Size consistency of a 2-RDM bound: one C–C σ bond and one C–O π bond of pyruvic acid with the three bonds at C4 each 16° out of plane, far from 4 electrons in 4 orbitals of formaldonitrone with its C–H5 bond stretched to 1.95 Å

A. Pyruvic acid (C₃H₄O₃, SMILES CC(=O)C(=O)O, with its heavy atoms numbered from the left), with the three bonds at C4 each 16° out of plane. Bond lengths in Å: C2–C4 1.54; C4–O5 1.20. We keep 4 electrons in 4 localized RHF/6-31G orbitals, and freeze the other 42. Filled in the mean field: 1 = σ(C2–C4), 2 = π(C4–O5). Empty: 3 = π*(C4–O5), 4 = σ*(C2–C4).

B. Formaldonitrone (CH₃NO, SMILES C=[NH+][O-]), with its C–H5 bond stretched from 1.07 to 1.95 Å. Bond lengths in Å: C–N 1.29; N–O 1.24. We keep 4 electrons in 4 localized RHF/6-31G* orbitals, and freeze the other 20. Filled in the mean field: 5 = σ(C–H5), 6 = π(C–N). Empty: 7 = π*(C–N–O), 8 = σ*(C–H5).

H = Σ h_pq E_pq + ½ Σ (pq|rs)(E_pq E_rs − δ_qr E_ps), where E_pq = a_p†a_q + b_p†b_q, and a and b annihilate up and down electrons. Our bounds are for this finite model, defined by these rounded integrals, with h_pq = h_qp, (pq|rs) = (qp|rs) = (rs|pq) and all others zero. All energies are in millihartree.
h11 = −2247, h22 = −1860, h33 = −1532, h44 = −1265, h55 = −1570, h66 = −1664, h77 = −1263, h88 = −1343, h12 = −40, h13 = −36, h14 = 141, h23 = −72, h24 = −5, h34 = −80, h58 = −201, h67 = −65
(11|11) = 698, (11|22) = 358, (11|33) = 440, (11|44) = 628, (22|22) = 580, (22|33) = 516, (22|44) = 350, (33|33) = 552, (33|44) = 423, (44|44) = 615, (55|55) = 483, (55|66) = 311, (55|77) = 313, (55|88) = 487, (66|66) = 517, (66|77) = 488, (66|88) = 327, (77|77) = 495, (77|88) = 331, (88|88) = 526
(12|12) = 15, (13|13) = 31, (14|14) = 154, (23|23) = 155, (24|24) = 11, (34|34) = 23, (56|56) = 11, (57|57) = 14, (58|58) = 168, (67|67) = 141, (68|68) = 10, (78|78) = 14
(11|12) = 11, (11|13) = 24, (11|14) = −16, (11|23) = 91, (11|24) = 17, (11|34) = −14, (22|12) = −1, (22|13) = 2, (22|14) = −67, (22|23) = −90, (22|24) = −15, (22|34) = −2, (33|12) = −5, (33|13) = 2, (33|14) = −101, (33|23) = 17, (33|24) = −6, (33|34) = −8, (44|12) = 9, (44|13) = 17, (44|14) = 11, (44|23) = 79, (44|24) = 15, (44|34) = −14, (55|58) = 9, (55|67) = 63, (66|58) = 101, (66|67) = −49, (77|58) = 105, (77|67) = −35, (88|58) = −2, (88|67) = 66
(12|13) = 20, (12|14) = 15, (12|23) = −7, (12|24) = −8, (12|34) = −15, (13|14) = 4, (13|23) = −6, (13|24) = −13, (13|34) = −24, (14|23) = −36, (14|24) = 3, (23|24) = 12, (23|34) = −3, (24|34) = 12, (56|57) = 12, (56|68) = 9, (56|78) = 11, (57|68) = 10, (57|78) = 13, (58|67) = 35, (68|78) = 10

A and B are so far apart that they don't interact, but we treat them as one system, with one electron removed, so N = 7. Does the error of a lower bound add over the two, and how cheaply can we bound the energy E of the lowest doublet to within 0.5, using no density matrix that covers a whole molecule? The variational 2-RDM (two-electron reduced density matrix) lower bound, or bootstrap, is a semidefinite program. Its unknowns are the one- and two-body moments (expectation values), and it minimizes ⟨H⟩ under conditions that the true state meets. The moments that it finds, the minimizer, need not be those of any state. They can be taken real, and averaged over spin rotations, the changes of orbitals' signs that leave H unchanged and a common phase of A's orbitals. For an open shell, averaging over rotations makes the program smaller but the bound weaker. We start with the sum rules ⟨N⟩ = 7, ⟨E_pq N⟩ = 7⟨E_pq⟩ and ⟨S²⟩ = ¾, and with ⟨O†O⟩ ≥ 0 for every O that removes two electrons (the P condition), adds two (Q) or moves one (G). At each step we try further conditions, going on to larger ones, up to a limit, if none gains much. We shortlist them by their results, and from that list keep the cheapest that meets the target, or else the cheapest that gains at least three quarters as much as the best.

For orbital 1, say, α1 = a1†a1, β1 = b1†b1, α1′ = 1 − α1, n1 = E11, m1 = 2 − n1, q1 = n1 − 1, S1 is its spin, and z1, s1 and d1 project on zero, single and double occupation. A configuration lists the number of electrons in each orbital. The upper bound comes from a trial state, here the lowest doublet eigenvector, at −9385.03. Its main configurations, with their weights rounded down, are 22001200 91.0%, 20201200 2.8%, 22001020 2.3%, 22001110 1.8%, 02021200 0.62%, 22000111 0.23%. Numbers are computed in floating point unless they are called proved. Proved bounds are rounded outwards. Unproved energies and gains can be off by 1 in their last digit, as we round them so that they add up. Working uses the printed numbers, an expectation value given without working uses the unrounded moments, and a 0 may be a small number rounded.

The best way to share the electrons is A with 4 electrons and spin 0, at −5578.38, and B with 3 electrons and spin ½, at −3806.65. On each alone, P, Q and G leave gaps of 1.47 and 5.00, which add up to 6.47. H has no terms that link A and B, so equally good minimizers can differ in the moments that do, and a difference or violation there may cost no energy.

Step 1. P, Q and G give −9425.38, which leaves a gap of 40.35. We show a few of the moments, rounded, in units of 10⁻³. We mostly pick ones that differ a lot from the trial state's, or that a test below depends on.
moment | meaning | trial state | minimizer
q5 | excess electrons in σ(C–H5) of B | −2 | 417
s5 | σ(C–H5) of B singly occupied | 997 | 531
m1n3 | holes in σ(C2–C4) of A times electrons in π*(C4–O5) of A | 6 | 64
m2n3 | holes in π(C4–O5) of A times electrons in π*(C4–O5) of A | 130 | 249
m2n4 | holes in π(C4–O5) of A times electrons in σ*(C2–C4) of A | 6 | 48
q5m6 | excess electrons in σ(C–H5) of B times holes in π(C–N) of B | −2 | 179
E85² | a pair from σ(C–H5) of B to σ*(C–H5) of B | 0 | −295
Against the trial state, the minimizer changes the terms of H that move no electrons by +41.7. Among the others, it saves most on moving a pair from σ(C–H5) of B to σ*(C–H5) of B (−49.6).

From the trial state to the minimizer, A's mean number of electrons goes 4.0000 → 3.6551, its variance 0.0000 → 0.0267 and its squared spin 0.0000 → 0.2998. A's energy changes by +176.93, and B's by −217.28.

At each step we separately build a bound on each molecule's own energy, and may reserve a numbered test for one of them, even if other kinds of test promise more. To find the other numbered tests, we scan thousands of simple inequalities at the minimizer, and pick a few that it breaks, favouring short ones with a large estimated gain.

(1) An odd number of electrons in σ(C2–C4) of A, π*(C4–O5) of A and σ*(C2–C4) of A leaves a net spin. With Y = m1 + 2 m2 − n3 − n4 − 1 and T = S1 − S3 − S4, Y + 2Tz is odd, so its square is at least 1, and averaging over rotations gives 3Y² + 4T² ≥ 3.
⟨Y²⟩ = ⟨1 − m1 + 3 n3 + 3 n4 + 2 z1 + 8 z2 + 2 d3 + 2 d4 + 4 m1m2 − 2 m1n3 − 2 m1n4 − 4 m2n3 − 4 m2n4 + 2 n3n4⟩ = 1000 − 64 + 3(128) + 3(29) + 2(19) + 8(35) + 2(39) + 2(12) + 4(21) − 2(64) − 2(51) − 4(249) − 4(48) + 2(29) = 551
⟨T²⟩ = ⟨¾ s1 + ¾ s3 + ¾ s4 − 2 S1·S3 − 2 S1·S4 + 2 S3·S4⟩ = ¾(25) + ¾(49) + ¾(6) − 2(−2) − 2(0) + 2(−3) = 58
⟨3Y² + 4T² − 3⟩ = 3(551) + 4(58) − 3000 = −1115, which is impossible. The trial state gives 4.

(2) X = m1 + m2 − n3 − n4, or 4 less the electrons in molecule A, takes integer values, so X² ≥ X.
⟨X⟩ = ⟨m1 + m2 − n3 − n4⟩ = 64 + 438 − 128 − 29 = 345
⟨X²⟩ = ⟨m1 + m2 + n3 + n4 + 2 z1 + 2 z2 + 2 d3 + 2 d4 + 2 m1m2 − 2 m1n3 − 2 m1n4 − 2 m2n3 − 2 m2n4 + 2 n3n4⟩ = 64 + 438 + 128 + 29 + 2(19) + 2(35) + 2(39) + 2(12) + 2(21) − 2(64) − 2(51) − 2(249) − 2(48) + 2(29) = 145
⟨½X(X − 1)⟩ = ½(145) − ½(345) = −100, which is impossible. The trial state gives 0.

(3) Let F be the part of H on molecule B.
Diagonalizing it for each number of electrons and spin that can occur there, and rounding down to eighths, shows that F is at least: (0, 0) 0, (1, ½) −1687.375, (2, 0) −2947.625, (2, 1) −2976.25, (3, ½) −3806.75, (3, 3/2) −3645.375, (4, 0) −4319.75, (4, 1) −4178.375, (4, 2) −3941, (5, ½) −4175.375, (5, 3/2) −3963.125, (6, 0) −3630.375, (6, 1) −3670.125, (7, ½) −2717.75, (8, 0) −1347.
With X = n5 + n6 + n7 + n8 − 3, it follows that F ≥ L = −3806.75 − 513 X. This is a subsystem constraint.
As plain numbers, the minimizer has ⟨F⟩ = −4023.94 and ⟨X⟩ = 0.3449, so ⟨F − L⟩ = −4023.94 + 3806.75 + 513(0.3449) ≈ −40.26, which is impossible. The trial state gives 0.1.

Erdahl's T1 condition is ⟨O†O + OO†⟩ ≥ 0 for any sum O of products of three annihilators. The three-body terms cancel. T2 is like T1, but for products of a creator followed by two annihilators. Braces limit O to some orbitals. Three sets in braces give the orbitals for each of O's three factors. Doublet or quartet limits O to that spin. We can ask that a few orbitals have a positive reduced density matrix, with only the electron numbers and spins that the other orbitals can complete. Its higher moments are new unknowns, shared with any other condition on those orbitals. A triangle inequality says that the probabilities of an occupation pattern on three spin orbitals and of its opposite have a nonnegative sum.
A condition's cost is its number of Lagrange multipliers: one for an equation or inequality, and r(r + 1)/2 for each spin block with r rows, which makes 6304 for P, Q and G. Its least eigenvalue is that of its matrix at the current minimizer, in the moments' units, with a row for each distinct product of operators. Its gain is the rise in the bound when we add it and solve again. A density matrix has a row for each allowed state. Higher moments are chosen to make the least eigenvalue as large as possible, even where kept conditions share them.
We usually include T1 or T2 on one whole molecule, drawn at random. To search for good orbitals for another condition, we estimate the gains of many choices, solve with up to three of the most promising, and list the best. Other candidates may just take the orbitals of a numbered test. In all we solve with 14 conditions, and list 10.
condition | cost | least eigenvalue | gain
(1) alone | 1 | – | 9.79
(2) alone | 1 | – | 29.87
(3) alone | 1 | – | 32.98
quartet T1 on {1,2,3,4,6,7} | 210 | −15 | 4.12
T1 on {5,6,7,8} | 220 | −27 | 12.84
doublet T2 on {5,6,7,8}†{8}{5,6,7} | 300 | −14 | 1.20
density matrices of {2,5,8}, {5,6,7}, {5,6,8} and {5,7,8} | 420 | −1.9 | 16.72
T2 on {5,7,8} | 423 | −9.0 | 0.34
quartet T2 on {5,6,7,8}†{4,6,7,8}{5,6,7,8} | 820 | −17 | 1.64
all triangle inequalities | 1120 | −25 | 14.17
We keep (3) alone, and the gap falls to 7.37.

Step 2. The unit is now 10⁻⁴.
moment | meaning | trial state | minimizer
s5 | σ(C–H5) of B singly occupied | 9970 | 6231
m1n3 | holes in σ(C2–C4) of A times electrons in π*(C4–O5) of A | 57 | 497
m2n4 | holes in π(C4–O5) of A times electrons in σ*(C2–C4) of A | 62 | 328
E85² | a pair from σ(C–H5) of B to σ*(C–H5) of B | 0 | −2781
E21E43 | electrons from σ(C2–C4) of A to π(C4–O5) of A and from π*(C4–O5) of A to σ*(C2–C4) of A | 221 | 371

A's mean number of electrons goes 4.0000 → 3.8650, its variance 0.0000 → 0.0273 and its squared spin 0.0000 → 0.0801. A's energy changes by +61.96, and B's by −69.33.

(4) This tests the amplitude for moving two electrons from σ(C2–C4) of A and π*(C4–O5) of A to π(C4–O5) of A and σ*(C2–C4) of A with the T2 operators u = b4†a1a4, v = b3†a2a3 and w = b3†a2a4, writing (u,v) for ⟨u†v + vu†⟩.
(u,u) = ⟨α1α4β4′ + α1′α4′β4⟩ = ⟨½ n4 − d4 + ⅔ S1·S4⟩ = ½(229) − 96 + ⅔(−1) ≈ 17.8
(v,v) = ⟨α2α3β3′ + α2′α3′β3⟩ = ⟨½ n3 − d3 + ⅔ S2·S3⟩ = ½(805) − 366 + ⅔(−25) ≈ 19.8
(w,w) = ⟨α2β3′α4 + α2′β3α4′⟩ = ⟨½ n4 + ¼ m2n3 − ¼ m2n4 − ¼ n3n4 + ⅓ S2·S3 + ⅓ S2·S4 + ⅓ S3·S4⟩ = ½(229) + ¼(1564) − ¼(328) − ¼(204) + ⅓(−25) + ⅓(6) + ⅓(−29) = 356.5
(u,v) = 0
(u,w) = ⟨−a2†b4†b3a1⟩ = ⟨−⅓ E21E43 − ⅙ E41E23⟩ = −⅓(371) − ⅙(−209) ≈ −89
(v,w) = ⟨a4†a3 − a4†a3α2′ − a4†a3β3⟩ = ⟨½ E43 − ½ n3E43 − ⅙ E43m2 − ⅙ E42E23⟩ = ½(161) − ½(133) − ⅙(272) − ⅙(147) ≈ −56
For O = 3u + 2v + w, (O,O) = 9(17.8) + 4(19.8) + 356.5 + 12(0) + 6(−89) + 4(−56) ≈ −162, which is impossible. The trial state gives 109. Mixing in 162/271 ≈ 60% of the trial state would repair it, so alone it can close at most that much of the gap.

(5) An odd number of electrons in σ(C2–C4) of A, π(C4–O5) of A and σ*(C2–C4) of A leaves a net spin. With Y = m1 + m2 − n4 − 1 and T = S1 + S2 + S4, Y + 2Tz is odd, so 3Y² + 4T² ≥ 3.
⟨Y²⟩ = ⟨1 − m1 − m2 + 3 n4 + 2 z1 + 2 z2 + 2 d4 + 2 m1m2 − 2 m1n4 − 2 m2n4⟩ = 10000 − 438 − 1946 + 3(229) + 2(154) + 2(366) + 2(96) + 2(142) − 2(421) − 2(328) = 8321
⟨T²⟩ = ⟨¾ s1 + ¾ s2 + ¾ s4 + 2 S1·S2 + 2 S1·S4 + 2 S2·S4⟩ = ¾(131) + ¾(1215) + ¾(38) + 2(−90) + 2(−1) + 2(6) = 868
⟨3Y² + 4T² − 3⟩ = 3(8321) + 4(868) − 30000 = −1565, which is impossible. The trial state gives 0.

(6) X = 2 m1 + m2 − n3 − n4 takes integer values, so X² ≥ X.
⟨X⟩ = ⟨2 m1 + m2 − n3 − n4⟩ = 2(438) + 1946 − 805 − 229 = 1788
⟨X²⟩ = ⟨4 m1 + m2 + n3 + n4 + 8 z1 + 2 z2 + 2 d3 + 2 d4 + 4 m1m2 − 4 m1n3 − 4 m1n4 − 2 m2n3 − 2 m2n4 + 2 n3n4⟩ = 4(438) + 1946 + 805 + 229 + 8(154) + 2(366) + 2(366) + 2(96) + 4(142) − 4(497) − 4(421) − 2(1564) − 2(328) + 2(204) = 1140
⟨½X(X − 1)⟩ = ½(1140) − ½(1788) = −324, which is impossible. The trial state gives 72. So alone it can close at most 324/396 ≈ 82% of the gap.

T2′ extends T2 by letting each of its two squares add its own single annihilators, on any of the same orbitals, to O.
We solve with 14 conditions, and list 11.
condition | cost | least eigenvalue | gain
(6) alone | 1 | – | 1.53
(2) alone | 1 | – | 5.31
(5) alone | 1 | – | 1.04
(4) alone | 1 | – | 0.15
(5) for every choice of orbitals | 56 | – | 1.91
quartet T2 on {2,3,4}†{1,3,4}{2,3,4} | 171 | −58 | 1.12
T1 on {5,6,7,8} | 220 | −379 | 0.00
T2 on {2,3,4} | 423 | −32 | 0.48
quartet T1 on {1,2,3,4,5,6,8} | 630 | −125 | 2.28
T2 on {1,2,3,4}†{3,4}{1,2,3} | 1200 | −67 | 2.29
T2′ on {2,3,4}†{1,2,3}{1,2,4} | 1446 | −86 | 2.84
The last addition has cut the gain of T1 on {5,6,7,8} from 12.84 to 0.00. We keep (2) alone, and the gap falls to 2.06.

Step 3.
moment | meaning | trial state | minimizer
m6 | holes in π(C–N) of B | 730 | 4114
s5 | σ(C–H5) of B singly occupied | 9970 | 7284
m1n3 | holes in σ(C2–C4) of A times electrons in π*(C4–O5) of A | 57 | 221
m1n4 | holes in σ(C2–C4) of A times electrons in σ*(C2–C4) of A | 295 | 343
E85² | a pair from σ(C–H5) of B to σ*(C–H5) of B | 0 | −1730

A's mean number of electrons goes 4.0000 → 3.9969, its variance 0.0000 → 0.0031 and its squared spin 0.0000 → 0.0010. A's energy changes by −0.38, and B's by −1.68.

(7) An odd number of electrons in σ(C2–C4) of A, π*(C4–O5) of A and σ*(C2–C4) of A leaves a net spin. With Y = m1 − n3 − n4 + 1 and T = S1 + S3 + S4, Y + 2Tz is odd, so 3Y² + 4T² ≥ 3.
⟨Y²⟩ = ⟨1 + 3 m1 − n3 − n4 + 2 z1 + 2 d3 + 2 d4 − 2 m1n3 − 2 m1n4 + 2 n3n4⟩ = 10000 + 3(197) − 701 − 193 + 2(88) + 2(327) + 2(79) − 2(221) − 2(343) + 2(94) = 9745
⟨T²⟩ = ⟨¾ s1 + ¾ s3 + ¾ s4 + 2 S1·S3 + 2 S1·S4 + 2 S3·S4⟩ = ¾(21) + ¾(48) + ¾(35) + 2(4) + 2(−5) + 2(−21) = 34
⟨3Y² + 4T² − 3⟩ = 3(9745) + 4(34) − 30000 = −629, which is impossible. The trial state gives 0.

We solve with 12 conditions, and list 9.
condition | cost | least eigenvalue | gain
(7) alone | 1 | – | 0.34
density matrix of {1,3,4} | 105 | −1.9 | 1.08
density matrices of {1,2,3}, {1,2,4}, {1,3,4} and {2,3,4} | 420 | −3.1 | 1.74
T2 on {1,2,4} | 423 | −32 | 0.61
quartet T2 on {1,2,3,4}†{1,3,4,5}{2,3,4,5} | 820 | −39 | 1.58
T2′ on {1,2,3,4}†{1,3}{1,3,4} | 898 | −33 | 1.65
doublet T2 on {1,2,3,4}†{3,4}{1,2,3} | 990 | −37 | 1.61
all triangle inequalities | 1120 | −185 | 0.37
T2 on {5,6,7,8} | 2380 | −107 | 0.00
We keep the density matrices of {1,2,3}, {1,2,4}, {1,3,4} and {2,3,4}, and the gap falls to 0.32.

In place of our additions, the density matrices of {1,2,3,4} and {5,6,7,8} would treat each molecule exactly, cost 1888 and leave 0.00. Since H conserves A's number of electrons, we could also fix it with further sum rules, and take the least of the bounds for all possible numbers. For those nearest the trial state's, P, Q and G alone then give −9320.73 for 3, −9391.58 for 4 and −8388.65 for 5.

Our three additions cost 422, and meet the target. Leaving out each addition in turn would lose 7.27, 0.04 and 1.74. So (2), the costliest that the target can spare, could now be dropped, which would save 1 and leave a gap of 0.36. For comparison, P, Q and G would leave 9.49 with all of T1 at a cost of 15792, or 28.45 with all of T2′ at a cost of 164856.

For the member of the multiplet with Sz = S, which S₊ annihilates, instead of the average over rotations, P, Q and G alone would cost 18200 and leave an energy gap of 28.47.

For the conditions that we kept, the Lagrange multipliers write H as a constant plus terms with nonnegative expectation values (a sum-of-squares certificate, too long to print). Rounding them and the trial state, checking in exact arithmetic and rounding the result outwards proves −9385.36 ≤ E ≤ −9385.03.
Evaluating the certificate in the trial state shows where the remaining gap is, rounded so as to add up: 0.06 in P, 0.02 in Q, 0.11 in G, 0.10 in (3) and 0.03 in the density matrices of {1,2,3}, {1,2,4}, {1,3,4} and {2,3,4}. The other condition has under 0.01.